The quadrupole polarizability in a Fues model of Fr, from lines and sum rules

Each atom is modelled by one electron in the continuum, with the radial Hamiltonians H = −½d²/dr² + n_l(n_l − 1)/(2r²) − Z/r, whose levels are −Z²/(2(n_l + j)²) for j = 0, 1, … (atomic units). Here Fr has Z = 1, n_s = 1.83, n_d = 2.58. Such nodeless, coreless models only caricature real atoms, and the bounds are for the model. The ground state is the lowest s level, with energy E and radial function u. A state at ω above it has the strength s, the squared matrix element of r²P₂(cos θ) (quadrupole). Bound α = 2Σs/ω, from a few exact lines and the sums m_k = Σsωᵏ. Bounds are rounded outwards. Widths are taken from the printed bounds; other table entries, intermediate steps and diagnostics use unrounded values.

For Fr's d series, u = r^1.83 exp(−0.546448r) has ⟨r⟩ = 4.26390, ⟨r²⟩ = 22.0823, ⟨r³⟩ = 134.567 and ⟨r⁴⟩ = 943.169. There, H − E multiplies r²u by 1.092896/r − 3.38125/r². So m₀ = 943.169/5 ≈ 188.63, m₁ = (1.092896×134.567 − 3.38125×22.0823)/5 ≈ 14.480 and m₂ = 1.2590. The first line is at (1/2)(1/1.83² − 1/2.58²) = 0.074187, with s = 1.092896^4.66×0.775194^6.16 Γ(7.41)²/(5 Γ(4.66) Γ(6.16)×0.934045^14.82) ≈ 185.81, or 98.5% of m₀. The next are 0.462 at 0.1103 and 0.000495 at 0.1255.

In each ω, the summand is decreasing and convex, with a negative third derivative. So whatever strength is not in explicit lines gives a lower bound if it is put at its mean m₁/m₀, and an upper one if it is all put at the next line, Δ. With m₂, a better upper bound shares it between Δ and x = (m₂ − Δm₁)/(m₁ − Δm₀) (Radau).

With no explicit line, the mean 0.07676 gives α ≥ 2(188.63/0.076765) ≈ 4914, and the gap α ≤ 2(188.63/0.074187) ≈ 5086. Subtracting its first line before rounding, Fr's d series has m₀ = 2.828, m₁ = 0.6961 and m₂ = 0.2364, so the mean is 0.2461, and Radau puts 1.5695 at 0.1103 and 1.2585 at x = 0.4155. Then α ≥ 2(185.81/0.074187 + 2.8280/0.24614) ≈ 5032 and α ≤ 2(185.81/0.074187 + 1.5695/0.11029 + 1.2585/0.41555) ≈ 5044.

explicit lines | ms, given the lines | strength left (Fr, d) | its mean ω | α ≥ | ≤ (Radau) | ≤ (all at Δ) | width/middle
0 | 0.5 | 189 | 0.0768 | 4910 | 5060 | 5090 | 3.0%
1 | 0.6 | 2.83 | 0.246 | 5032 | 5044 | 5061 | 0.24%
2 | 0.9 | 2.37 | 0.273 | 5034.8 | 5042.4 | 5056 | 0.15%
4 | 0.9 | 2.35 | 0.274 | 5034.9 | 5041.5 | 5052 | 0.13%
8 | 1 | 2.30 | 0.276 | 5035.0 | 5041.0 | 5051 | 0.12%
16 | 3 | 2.27 | 0.278 | 5035.1 | 5040.9 | 5050 | 0.12%

The first line removes 92% of the width. Sixteen leave 3.9% of it, and it cannot vanish, since the continuum always stays in the remainder.

At a frequency ν, 1/ω becomes ω/(ω² − ν²). The bounds hold even past the first resonance, as long as ν stays below the remainder:
ν | first line alone | α(ν), one line | α(ν), four lines
0.037 | 6668 | [6691, 6706] | [6694.8, 6702.6]
0.065 | 21560 | [21584, 21610] | [21590, 21603]
0.085 | −16020 | [−15991, −15940] | [−15977, −15959]
0.099 | −6415 | [−6390, −6260] | [−6352, −6327]